One electron on the bare nuclei of C₄H₇NO (SMILES NC(=O)C1CC1)

The 13 nuclei of C₄H₇NO are fixed by this idealized Z-matrix, in bohr and degrees:
N1
C2 N1 2.55
O3 C2 2.3 N1 123
C4 C2 2.8 N1 115 O3 180
C5 C4 2.85 C2 122 N1 −50
C6 C5 2.85 C4 60 C2 −110
H7 N1 1.9 C2 118 O3 0
H8 N1 1.9 C2 123 O3 180
H9 C4 2.05 C2 113 N1 95
H10 C5 2.05 C4 119 C6 105
H11 C5 2.05 C4 118 C6 −110
H12 C6 2.05 C4 118 C5 110
H13 C6 2.05 C4 118 C5 −110
One nonrelativistic electron in ℝ³ has H = −½Δ − Σ Zᵢ/rᵢ in atomic units. We enclose the deepest levels of this ion, C₄H₇NO⁴⁵⁺.

Bounds are rounded outwards (lower ones down, upper ones up). Percentages come from the printed numbers.

Near a nucleus Z, the other 12 attract by Φ + U₁ + U₂ + …, where the multipole Uₗ has the angular mean square (Mₗrˡ)²/(2l+1), so M₁ is the field. Its 1s level should be near e = −Z²/2 − Φ. Distances are shown rounded, but all sums use them unrounded.
N1: Φ = 6/2.55 + 8/4.26 + 6/4.51 + 6/5.75 + 6/6.77 + 2×1/1.9 + 1/5.62 + 1/5.52 + 1/7.17 + 1/8.57 + 1/7.18 ≈ 9.296, so e ≈ −33.796. The fields, 0.92 from C2, 0.44 from O3, 0.29 from C4, 0.28 from H7 and 8 more, combine to M₁ = 1.57; M₂ = 0.507 and M₃ = 0.237.
C2: Φ = 7/2.55 + 8/2.3 + 6/2.8 + 6/4.94 + 6/4.92 + 1/3.83 + 1/3.92 + 1/4.07 + 1/5.36 + 1/6.60 + 1/6.57 + 1/5.29 ≈ 12.241, so e ≈ −30.241. The fields, 1.5 from O3, 1.1 from N1, 0.77 from C4, 0.25 from C6 and 8 more, combine to M₁ = 0.292; M₂ = 0.781 and M₃ = 0.453.
O3: Φ = 7/4.26 + 6/2.3 + 6/4.47 + 6/6.80 + 6/5.91 + 1/4.70 + 1/5.98 + 1/5.47 + 1/7.23 + 1/8.56 + 1/7.33 + 1/5.71 ≈ 8.621, so e ≈ −40.621. The fields, 1.1 from C2, 0.39 from N1, 0.30 from C4, 0.17 from C6 and 8 more, combine to M₁ = 2.07; M₂ = 0.611 and M₃ = 0.224.
C4: Φ = 7/4.51 + 6/2.8 + 8/4.47 + 2×6/2.85 + 1/6.26 + 1/4.86 + 1/2.05 + 1/4.24 + 3×1/4.22 ≈ 11.495, so e ≈ −29.495. The fields, 0.77 from C2, 0.74 from C5, 0.74 from C6, 0.40 from O3 and 8 more, combine to M₁ = 1.06; M₂ = 0.433 and M₃ = 0.246.
C5: Φ = 7/5.75 + 6/4.94 + 8/6.80 + 2×6/2.85 + 1/7.57 + 1/5.31 + 1/4.17 + 2×1/2.05 + 2×1/4.26 ≈ 9.824, so e ≈ −27.824. The fields, 0.74 from C4, 0.74 from C6, 0.25 from C2, 0.24 from H10 and 8 more, combine to M₁ = 1.59; M₂ = 0.337 and M₃ = 0.193.
C6: Φ = 7/6.77 + 6/4.92 + 8/5.91 + 2×6/2.85 + 1/8.40 + 1/7.09 + 1/4.16 + 1/4.18 + 1/4.26 + 2×1/2.05 ≈ 9.769, so e ≈ −27.769. The fields, 0.74 from C4, 0.74 from C5, 0.25 from C2, 0.24 from H12 and 8 more, combine to M₁ = 1.60; M₂ = 0.347 and M₃ = 0.193.

Cutting space into disjoint balls and their exterior, with Neumann conditions, lowers every level. For a nucleus alone in a ball of radius d, the slopes of hydrogen's regular s and p solutions at Zd give floors, in units of Z²: O (d = 1) has its first two levels above −0.501×64 and −0.159×64; N (d = 0.8) has its first two levels above −0.503×49 and −0.181×49; C (d = 0.8) has its first two levels above −0.509×36 and −0.193×36; H (d = 0.6) has no level under −2.557. In C2's ball the others attract by at most Σ Z/(distance − 0.8) ≈ 7/1.75 + 8/1.5 + 6/2 + 6/4.14 + 6/4.12 + 1/3.03 + 1/3.12 + 1/3.27 + 1/4.56 + 1/5.80 + 1/5.77 + 1/4.49, which rounds up to 17.0. The exterior's potential is harmonic, so it is lowest on some ball's surface. For each ball, here are that attraction, the floors under its first two levels, and the floor under the potential on its surface.
ball | others | first | second | surface
N1 | 12.3 | −37.0 | −21.2 | −21.1
C2 | 17.0 | −35.4 | −24.0 | −24.5
O3 | 12.2 | −44.3 | −22.4 | −20.2
C4 | 15.4 | −33.8 | −22.4 | −22.9
C5, C6 | 12.9 | −31.3 | −19.9 | −20.4
H8 (the worst H) | 13.6 | −16.2 | – | −15.3
So at most 6 levels lie under ρ = −24.5, set by C2's surface, and the ground energy is at least −44.3, against −1058 for the united atom.

With that count, Temple's lower bound lies about σ²/(−24.5 − e) under the energy of a trial function with variance σ². A plain 1s has σ² ≈ M₁²/Z² + 9M₂²/2Z⁴ + 45M₃²/Z⁶. The factor 1 + Σ Uₗ(1/(lZ²) + r/((l+1)Z)), over l ≤ L, cancels those multipoles and gains about 9M₁²/4Z⁴ + 15M₂²/2Z⁶ + 525M₃²/8Z⁸.
N1: σ² ≈ 1.57²/49 + 0.507²/534 + 0.237²/2614 ≈ 0.051, and with every remainder bounded it is at most 0.051, costing 0.051/9.30 = 0.0055. Polarizing gains 0.0023 + 1.6×10⁻⁵ + 6.4×10⁻⁷, and leaves σ² ≤ 0.00073, 8.0×10⁻⁵, 5.1×10⁻⁵ for L = 1, 2, 3.
C2: σ² ≈ 0.292²/36 + 0.781²/288 + 0.453²/1037 ≈ 0.0047, and with every remainder bounded it is at most 0.0049, costing 0.0049/5.74 = 0.00085. Polarizing gains 0.00015 + 9.8×10⁻⁵ + 8.0×10⁻⁶, and leaves σ² ≤ 0.0025, 0.00027, 2.9×10⁻⁵ for L = 1, 2, 3.
O3: σ² ≈ 2.07²/64 + 0.611²/910 + 0.224²/5825 ≈ 0.067, and with every remainder bounded it is at most 0.068, costing 0.068/16.1 = 0.0042. Polarizing gains 0.0024 + 1.1×10⁻⁵ + 2.0×10⁻⁷, and leaves σ² ≤ 0.00064, 5.9×10⁻⁵, 4.5×10⁻⁵ for L = 1, 2, 3.
C4: σ² ≈ 1.06²/36 + 0.433²/288 + 0.246²/1037 ≈ 0.032, and with every remainder bounded it is at most 0.033, costing 0.033/5.00 = 0.0066. Polarizing gains 0.0020 + 3.0×10⁻⁵ + 2.4×10⁻⁶, and leaves σ² ≤ 0.00074, 0.00012, 3.9×10⁻⁵ for L = 1, 2, 3.
C5: σ² ≈ 1.59²/36 + 0.337²/288 + 0.193²/1037 ≈ 0.071, and with every remainder bounded it is at most 0.072, costing 0.072/3.32 = 0.022. Polarizing gains 0.0044 + 1.8×10⁻⁵ + 1.5×10⁻⁶, and leaves σ² ≤ 0.00093, 0.00023, 0.00018 for L = 1, 2, 3.
C6: σ² ≈ 1.60²/36 + 0.347²/288 + 0.193²/1037 ≈ 0.072, and with every remainder bounded it is at most 0.073, costing 0.073/3.27 = 0.022. Polarizing gains 0.0044 + 1.9×10⁻⁵ + 1.5×10⁻⁶, and leaves σ² ≤ 0.00098, 0.00023, 0.00019 for L = 1, 2, 3.

Lehmann's method treats the 6 functions together: if (H−λ)(H−ρ) is negative on the span of m of them, m levels lie between λ and ρ. Terms between sites are bounded by Cauchy–Schwarz. This and Ritz's upper bounds take 1.0 s of interval arithmetic. The table has each level's enclosure without polarization, its widths before rounding as L grows, and the best enclosure.
level | near | L=0 | widths at L=1, 2, 3 | best | width/Φ
1 | O3 | [−40.6250, −40.6207] | 4×10⁻⁵, 3×10⁻⁶, 2×10⁻⁶ | [−40.623161, −40.623158] | 3×10⁻⁵%
2 | N1 | [−33.8011, −33.7955] | 8×10⁻⁵, 8×10⁻⁶, 5×10⁻⁶ | [−33.797937, −33.797931] | 6×10⁻⁵%
3 | C2 | [−30.24217, −30.24131] | 0.0004, 5×10⁻⁵, 7×10⁻⁶ | [−30.241576, −30.241568] | 7×10⁻⁵%
4 | C4 | [−29.5014, −29.4948] | 0.0001, 2×10⁻⁵, 8×10⁻⁶ | [−29.496863, −29.496855] | 7×10⁻⁵%
5 | C5 | [−27.846, −27.824] | 0.0003, 7×10⁻⁵, 5×10⁻⁵ | [−27.82880, −27.82874] | 0.0006%
6 | C6 | [−27.791, −27.768] | 0.0003, 7×10⁻⁵, 6×10⁻⁵ | [−27.77318, −27.77311] | 0.0007%

The C levels spread over at least 2.46, from C2 up to C6. To more digits C6's e is in [−27.7686162, −27.7686161], so level 6 lies between 0.00449 and 0.00457 below it. The balls' −44.3 was 9.1% too low.